Contact forces on a line: energy bounds for AAB, AAC and AABC with masses 2 : 1 : 1

Particles on a continuous line, at zero total momentum, have H = Σpᵢ²/2mᵢ − Σgᵢⱼ δ(xᵢ − xⱼ), with ħ = 1, masses m_A = 2, m_B = 1 and m_C = 1, and couplings g_AA = 0, g_AB = 3, g_AC = 4 and g_BC = 3. Like particles are bosons. Bound the bottom E of the spectrum of AAB, AAC and AABC, and test its stability.

Bounds given as decimals are rounded outwards (lower ones down, upper ones up), and decimal values of ε down. Percentages come from the printed numbers.

Pairs. If the kinetic energy is shared out as Σaᵢⱼpᵢⱼ², with pᵢⱼ conjugate to xᵢ − xⱼ, each attractive pair contributes at least −g²/4a. With μ the reduced mass, the naive a = 1/[2μ(N − 1)], for N particles, drops the pairs' overall motion, and Hall and Post's a = (mᵢ + mⱼ)/(2μΣm) does not. Their optimized version also mixes spectators' momenta into each pᵢⱼ (particles are numbered alphabetically). Percentages are gaps to the best upper bound, relative to its size.
For AAB, the attractive pairs AB get a = 3/8 and E ≥ 2 × (−6) = −12 (85%), or a = 9/20 and E ≥ 2 × (−5) = −10 (54%). With p₁₃ = (p₁ − p₃)/2 − (2/17)p₂, the shares can be a = 0.6541, rounded down, and E ≥ −6.880 (5.9%).
For AAC, the attractive pairs AC get a = 3/8 and E ≥ 2 × (−32/3) = −64/3 (85%), or a = 9/20 and E ≥ 2 × (−80/9) = −160/9 (54%). With p₁₃ = (p₁ − p₃)/2 − (2/17)p₂, the shares can be a = 0.65414, rounded down, and E ≥ −12.23 (5.9%).
For AABC, the attractive pairs AB, AC and BC get a = (1/4, 1/4, 1/3) and E ≥ 2 × (−9) + 2 × (−16) − 27/4 = −227/4 (104%), or a = (3/8, 3/8, 1/3) and E ≥ 2 × (−6) + 2 × (−32/3) − 27/4 = −481/12 (44%). With p₁₃ = (p₁ − p₃)/2 + (1/60)p₂ + (1/10)p₄, p₁₄ = (p₁ − p₄)/2 − (3/52)p₂ + (1/26)p₃ and p₃₄ = (p₃ − p₄)/2 − (1/16)(p₁ + p₂), the shares can be a = (0.39839, 0.50425, 0.42074), rounded down, and E ≥ −32.51 (17%).

Orderings. Cut space into the orderings of the particles, and split each contact's g into shares y and y′ for the two orderings that meet there. In one ordering, give the particles numbers u that step up by y from left to right. Completing the squares |∂ᵢΨ + 2mᵢuᵢΨ|², with Σmu shifted to 0, absorbs those shares and leaves the energy ε = −2[Σmu² − (Σmu)²/Σm], so E ≥ min ε. One choice is y = g/2. Another is Barta's, 2mᵢuᵢ = −∂ᵢ ln ψ for ψ = exp(−Σκᵢⱼ|xᵢ − xⱼ|) with κ = μg, and then ε is ψ's local energy. Mirror images are counted together.
For AAB, κ = 0 (AA) and 2 (AB).
ordering | ε for y = g/2 | 2mu from ψ | its ε
AAB | −18/5 | −2, −2, 4 | −10
ABA | −18 | −2, 0, 2 | −2
Halving is limited by ABA, where u = (0, 3/2, 3) and E ≥ −2[81/4 − (15/2)²/5] = −18 (177%). Barta's choice is limited by AAB, and gives E ≥ −10 (54%).
For AAC, κ = 0 (AA) and 8/3 (AC).
ordering | ε for y = g/2 | 2mu from ψ | its ε
AAC | −32/5 | −8/3, −8/3, 16/3 | −160/9
ACA | −32 | −8/3, 0, 8/3 | −32/9
Halving is limited by ACA, where u = (0, 2, 4) and E ≥ −2[36 − 10²/5] = −32 (177%). Barta's choice is limited by AAC, and gives E ≥ −160/9 (54%).
For AABC, κ = 0 (AA), 2 (AB), 8/3 (AC) and 3/2 (BC).
ordering | ε for y = g/2 | 2mu from ψ | its ε
AABC | −63/4 | −14/3, −14/3, 5/2, 41/6 | −1345/36
AACB | −269/12 | −14/3, −14/3, 23/6, 11/2 | −1201/36
ABAC | −461/12 | −14/3, −3/2, −2/3, 41/6 | −1081/36
ABCA | −629/12 | −14/3, −3/2, 3/2, 14/3 | −473/36
ACAB | −629/12 | −14/3, −3/2, 2/3, 11/2 | −785/36
BAAC | −149/12 | −11/2, −2/3, −2/3, 41/6 | −1393/36
Halving is limited by ABCA, where u = (0, 3/2, 3, 5) and E ≥ −2[245/4 − (29/2)²/6] = −629/12 (89%). Barta's choice is limited by BAAC, and gives E ≥ −1393/36 (39%).

Best shares. Maximizing min ε, with y + y′ ≥ g at each contact, is a convex problem, whose solution is rounded here. The last column compares its multipliers with the orderings' probabilities in the best one-term trial state, each rounded so that they add up to 1. For AAB:
ordering | y | ε | probability
AAB | 0, 2.07 | −6.856 | 0.691 / 0.591
ABA | 0.93, 0.93 | −6.920 | 0.309 / 0.409
So E ≥ −6.920, and with six decimals in y, E ≥ −6.876 (5.8%, 0.05 s).
For AAC:
ordering | y | ε | probability
AAC | 0, 2.76 | −12.19 | 0.691 / 0.593
ACA | 1.24, 1.24 | −12.31 | 0.309 / 0.407
So E ≥ −12.31, and with six decimals in y, E ≥ −12.23 (5.9%, <0.01 s).
For AABC:
ordering | y | ε | probability
AABC | 0, 2.05, 1.96 | −28.33 | 0.148 / 0.128
AACB | 0, 2.67, 1.04 | −28.22 | 0.167 / 0.152
ABAC | 0.75, 0.95, 2.81 | −28.37 | 0.167 / 0.165
ABCA | 0.91, 1.5, 1.19 | −28.23 | 0.138 / 0.185
ACAB | 0.96, 1.33, 2.09 | −28.39 | 0.178 / 0.196
BAAC | 2.25, 0, 3.04 | −28.41 | 0.202 / 0.174
So E ≥ −28.41, and with six decimals in y, E ≥ −28.33 (1.9%, 0.03 s).

Upper bounds. The state exp(−Σ c × gap between neighbours) is continuous if each rate c depends only on the two groups that the gap separates, and an ordering then has weight Π1/c, as does its mirror image.
For AAB, ψ has c = 2 (A|AB) and 4 (B|AA), and the weighted mean of its ε gives E ≤ −6. Rates (2.6, 3.6) give −6.405, and a sum of six such terms gives −6.498 (0.3 s).
For AAC, ψ has c = 8/3 (A|AC) and 16/3 (C|AA), and the weighted mean of its ε gives E ≤ −32/3. Rates (3.5, 4.8) give −11.38, and a sum of six such terms gives −11.55 (0.2 s).
For AABC, ψ has c = 14/3 (A|ABC), 11/2 (B|AAC), 41/6 (C|AAB), 28/3 (AA|BC) and 37/6 (AB|AC), and the weighted mean of its ε gives E ≤ −26.71. Rates (5.6, 5.3, 6.3, 8.9, 6.9) give −27.57, and a sum of six such terms gives −27.79 (1.3 s).

Result. The same method bounds the fragments, whose energies are the break-up thresholds. For AAB, −6.876 ≤ E ≤ −6.498. The thresholds obey E(AB) ≥ −3 and E(AA) ≥ 0, so AAB is stable by at least 3.4. For AAC, −12.23 ≤ E ≤ −11.55. The thresholds obey E(AC) ≥ −16/3 and E(AA) ≥ 0, so AAC is stable by at least 6.2. For AABC, −28.33 ≤ E ≤ −27.79. The thresholds obey E(ABC) ≥ −13.86, E(AAC) ≥ −12.23, E(AC) + E(AB) ≥ −8.34 and E(AAB) ≥ −6.88, and the rest are no lower than the last, so AABC is stable by at least 13.